Exactly solvable pieces for the spin-5/2 Heisenberg model on a modulated triangular lattice, J = (1/4, 1/2, 1)

Spins 5/2 sit on an infinite triangular lattice with a periodic pattern of couplings. Its 2D cell has four sites (A1 to A3, B), and B(1,−1) is B shifted by (1,−1) cells. Each cell's twelve bonds form three symmetry classes:
class 1, J₁ = 1/4: A1–B, A2–B(1,−1), A3–B (making three-arm stars)
class 2, J₂ = 1/2: A1–A2, A1–A2(0,1), A1–A3(1,0), A1–A3(0,1), A2–A3, A2–A3(1,0) (making a connected net)
class 3, J₃ = 1: A1–B(1,0), A2–B, A3–B(0,−1) (making three-arm stars)
H = Σ J Sᵢ·Sⱼ counts each bond once, with ħ = 1. Bound the ground-state energy per site, e.

Decimal bounds are rounded outwards (lower ones down, upper ones up). Gaps and percentages come from the printed numbers.

Let cₖ be the mean of ⟨S·S⟩ over class k. The classes have 3/4, 3/2 and 3/4 bonds per site, so e = (3/16)c₁ + (3/4)c₂ + (3/4)c₃. An operator inequality on a small piece, averaged over its symmetry copies, constrains c₁, c₂ and c₃ in any state. Minimizing e under such constraints gives a lower bound. A piece's sites are numbered as listed, and a sum of spins shares its letter with its quantum number.

Single bonds allow −35/4 ≤ c₁, c₂, c₃ ≤ 25/4, so e ≥ −945/64, with the optimum c = (−35/4, −35/4, −35/4).

Stars.
(a) On the four-arm star {B, A1, A2, A1(−1,0), A3(0,1)}, K = S₂+S₃+S₄+S₅ and T = S₁+K give S₁·K = (1/2)T(T+1) − (1/2)K(K+1) − 35/8, with minimum −55/2 at (K, T) = (10, 15/2) (next −25 at (9, 13/2), then −45/2 at (8, 11/2)). Its bonds 1–2 (class 1) and 1–3, 1–4, 1–5 (class 3) give c₁ + 3c₃ ≥ −55/2, which the last optimum's −35 violates.
(b) On the five-arm star {A1, A2, A2(0,1), A3(1,0), A3(0,1), B(1,0)}, K = S₂+…+S₆ and T = S₁+K give S₁·K = (1/2)T(T+1) − (1/2)K(K+1) − 35/8, with minimum −135/4 at (K, T) = (25/2, 10) (next −125/4 at (23/2, 9), then −115/4 at (21/2, 8)). Its bonds 1–2, 1–3, 1–4, 1–5 (class 2) and 1–6 (class 3) give 4c₂ + c₃ ≥ −135/4, which the last optimum's −175/4 violates.
By (a) and (b), e = (3/16)(c₁ + 3c₃) + (3/16)(4c₂ + c₃) ≥ −165/32 − 405/64 = −735/64, now at c = (−25/4, −20/3, −85/12).

Simplices.
(c) On the triangle {A1, A2, B}, T = S₁+S₂+S₃ gives S₁·S₂ + S₁·S₃ + S₂·S₃ = (1/2)T(T+1) − 105/8, with minimum −51/4 at T = 1/2 (next −45/4 at 3/2, then −35/4 at 5/2). Its bonds 1–3 (class 1), 1–2 (class 2) and 2–3 (class 3) give c₁ + c₂ + c₃ ≥ −51/4, which the last optimum's −20 violates.
(d) The triangle {A1, A2, A3(1,0)} has the levels of (c). Its three bonds of class 2 give 3c₂ ≥ −51/4, which the last optimum's −20 violates.
The new optimum also rests on a piece of an earlier kind.
(e) On the three-arm star {B, A2, A1(−1,0), A3(0,1)}, K = S₂+S₃+S₄ and T = S₁+K give S₁·K = (1/2)T(T+1) − (1/2)K(K+1) − 35/8, with minimum −85/4 at (K, T) = (15/2, 5) (next −75/4 at (13/2, 4), then −65/4 at (11/2, 3)). Its three bonds of class 3 give 3c₃ ≥ −85/4, which the last optimum's −85/4 just meets.
By (e), (c) and (d), e = (3/16)(3c₃) + (3/16)(c₁ + c₂ + c₃) + (3/16)(3c₂) ≥ −255/64 − 153/64 − 153/64 = −561/64, now at c = (−17/12, −17/4, −85/12).

Complete multipartite pieces gain nothing, as c = (−17/12, −17/4, −85/12) still satisfies all 3 inequalities kept for these pieces, which aren't listed here.

Pieces with weighted inner bonds.
(f) On the 5-site piece {B, A1(−1,0), A1, A2, A3(0,1)}, K = S₄+S₅, L = S₃+K, M = S₂+L and T = S₁+M give 9S₁·M + 5S₃·K = (9/2)T(T+1) − (9/2)M(M+1) + (5/2)L(L+1) − (5/2)K(K+1) − 245/4, with minimum −215 at (K, L, M, T) = (5, 7/2, 6, 7/2) and (5, 9/2, 7, 9/2) (next −210 at (5, 5/2, 5, 5/2) and (5, 11/2, 8, 11/2)). Its bonds 1–3 (class 1), 3–4, 3–5 (class 2) and 1–2, 1–4, 1–5 (class 3), counted with their weights, give 9c₁ + 10c₂ + 27c₃ ≥ −215, which the last optimum's −493/2 violates.
(g) On the 6-site piece {A1, B(1,0), A2, A3(1,0), A2(0,1), A3(0,1)}, K = S₃+S₄, L = S₅+S₆, M = S₂+K+L and T = S₁+M give 6S₁·M + 5S₅·S₆ + 5S₃·S₄ = 3T(T+1) − 3M(M+1) + (5/2)L(L+1) + (5/2)K(K+1) − 455/4, with minimum −170 at (K, L, M, T) = (2, 2, 13/2, 4), (2, 3, 15/2, 5) and (3, 3, 17/2, 6) (next −165), up to swapping like groups of sites. Its bonds 1–3, 1–4, 1–5, 1–6, 3–4, 5–6 (class 2) and 1–2 (class 3), counted with their weights, give 34c₂ + 6c₃ ≥ −170, which the last optimum's −187 violates.
By (e), (f) and (g), e = (25/816)(3c₃) + (1/48)(9c₁ + 10c₂ + 27c₃) + (13/816)(34c₂ + 6c₃) ≥ −125/192 − 215/48 − 65/24 = −1505/192, now at c = (55/36, −15/4, −85/12).

Trial states give upper bounds.
Point the spins in a plane, with A1 at 0°, A2 at 120°, A3 at 0°, B at 285°, and turn them by 240° and 120° per cell along the two axes. Then c₁ = (25/4)cos 75°, c₂ = (25/4)cos 120° and c₃ = (25/4)cos 165°, so e ≤ −6.5682.
Put A3 and B down and A1 and A2 up, reversing with each step along the second axis. Then 1 of 3, 4 of 6 and 3 of 3 bonds are antiparallel, so c = (25/12, −25/12, −25/4) and e ≤ −375/64 < −5.8593.
On each antiparallel bond of class 2 or 3, with i up and j down, now apply exp(−2iθ SˣᵢSʸⱼ), and write s = sin θ, u = cos θ. These gates commute, and a partner of spin S shortens a site's mean spin by u^(2S). Summing 2S over a site's partners gives m = 15 (A1, B) and 20 (A2, A3). With g = uᵐ⁻¹, a gated bond's ⟨S·S⟩ is multiplied by gᵢgⱼ + s(gᵢ + gⱼ), and any other's by u^(2S) for each partner that its ends don't share:
  c₁ = (25/6)u¹⁵ − (25/12)u³⁰
  c₂ = (25/12)u²⁵ − (25/12)u³³ − (25/12)u³⁸ − (25/12)su¹⁴ − (25/4)su¹⁹
  c₃ = −(25/12)u²⁸ − (25/6)u³³ − (25/3)su¹⁴ − (25/6)su¹⁹
At s = 0.07, c ≈ (2.0806, −2.4180, −6.6292) and e ≤ −6.3952.
Or isolate the three-arm star {B(1,0), A1, A2(1,0), A3(1,1)}, repeated in every cell. Rotation-averaged ground states make all other bonds vanish. On {B(1,0), A1, A2(1,0), A3(1,1)}, the levels are those of (e). So e ≤ (−85/4)/4 = −85/16 = −5.3125.

Each row keeps the pieces above it, except in the last column. Gaps run from the exact fractions above to the −6.5682 of the coplanar state, relative to its magnitude.
pieces added | inequalities kept for these pieces (the strongest for each left side) | e ≥ | gap | e ≥ from these and single bonds
single bonds | 6 | −14.7657 | 125% | −14.7657
stars | 19 | −11.4844 | 75% | −11.4844
simplices | 2 | −8.7657 | 33% | −9.7032
complete multipartite pieces | 3 | −8.7657 | 33% | −12.8907
pieces with weighted inner bonds | 676 | −7.8386 | 19% | −7.9457
The last column also rests on:
  2c₂ + 2c₃ ≥ −30, from equal weights on the square {A1, B, A2, A3(0,1)} (opposite corners first)
  −2c₁ − 2c₂ + 5c₃ ≥ −175/4, from weights 5 (2–3) and −2 (1–2, 1–3) on the triangle {A1, A2, B}
  for simplices, e = (9/16)c₃ + (3/16)(c₁ + c₂ + c₃) + (3/16)(3c₂) ≥ −315/64 − 153/64 − 153/64 = −621/64
  for complete multipartite pieces, e = (3/16)c₁ + (3/8)(2c₂ + 2c₃) ≥ −105/64 − 45/4 = −825/64
  for pieces with weighted inner bonds, e = (75/8944)(−2c₁ − 2c₂ + 5c₃) + (203/8944)(9c₁ + 10c₂ + 27c₃) + (71/4472)(34c₂ + 6c₃) ≥ −13125/35776 − 1015/208 − 6035/2236 = −284265/35776
Of the inequalities kept in all rows together, 691 aren't printed above, as no bound in the table needs them.

So −7.8386 ≤ e ≤ −6.5682. The coplanar state, with c ≈ (1.6176, −3.125, −6.0370), leaves slack 3.1390 in (e), 35.3094 in (f) and 27.5280 in (g). Multiplied by 25/816, 1/48 and 13/816, that is 7.6%, 57.9% and 34.5% of the gap of 1.2704. With e ≤ −6.5682, single bonds and the lettered inequalities force c₁ ≥ −5.324; −4.250 ≤ c₂ ≤ −1.404; −7.084 ≤ c₃ ≤ −3.176.

Varying J₂ alone also uses:
  3c₁ + 2c₂ + 9c₃ ≥ −70, from weights 3 (1–2, 1–3, 1–4, 1–5) and 1 (3–4, 3–5) on the 5-site piece {B, A1(−1,0), A1, A2, A3(0,1)}
  34c₂ ≥ −265/2, from weights 6 (1–2, 1–3, 1–4, 1–5) and 5 (2–3, 4–5) on the bow tie {A1, A2, A3(1,0), A2(0,1), A3(0,1)}
  11c₁ + 10c₂ + 33c₃ ≥ −255, from weights 11 (1–2, 1–3, 1–4, 1–5) and 5 (3–4, 3–5) on the 5-site piece {B, A1(−1,0), A1, A2, A3(0,1)}
  13c₁ + 10c₂ + 39c₃ ≥ −300, from weights 13 (1–2, 1–3, 1–4, 1–5) and 5 (3–4, 3–5) on the 5-site piece {B, A1(−1,0), A1, A2, A3(0,1)}
The bound is then a broken line:
J₂ | optimal c | e ≥
0 to 1/12 | (−25/4, 25/4, −85/12) | −415/64 + (75/8)J₂
1/12 to 5/52 | (−15/4, 5/2, −85/12) | −385/64 + (15/4)J₂
5/52 to 5/44 | (−5/4, −3/4, −85/12) | −355/64 − (9/8)J₂
5/44 to 5/36 | (5/4, −7/2, −85/12) | −325/64 − (21/4)J₂
5/36 to 61/72 | (55/36, −15/4, −85/12) | −965/192 − (45/8)J₂
61/72 to 2 | (−55/68, −265/68, −25/4) | −5265/1088 − (795/136)J₂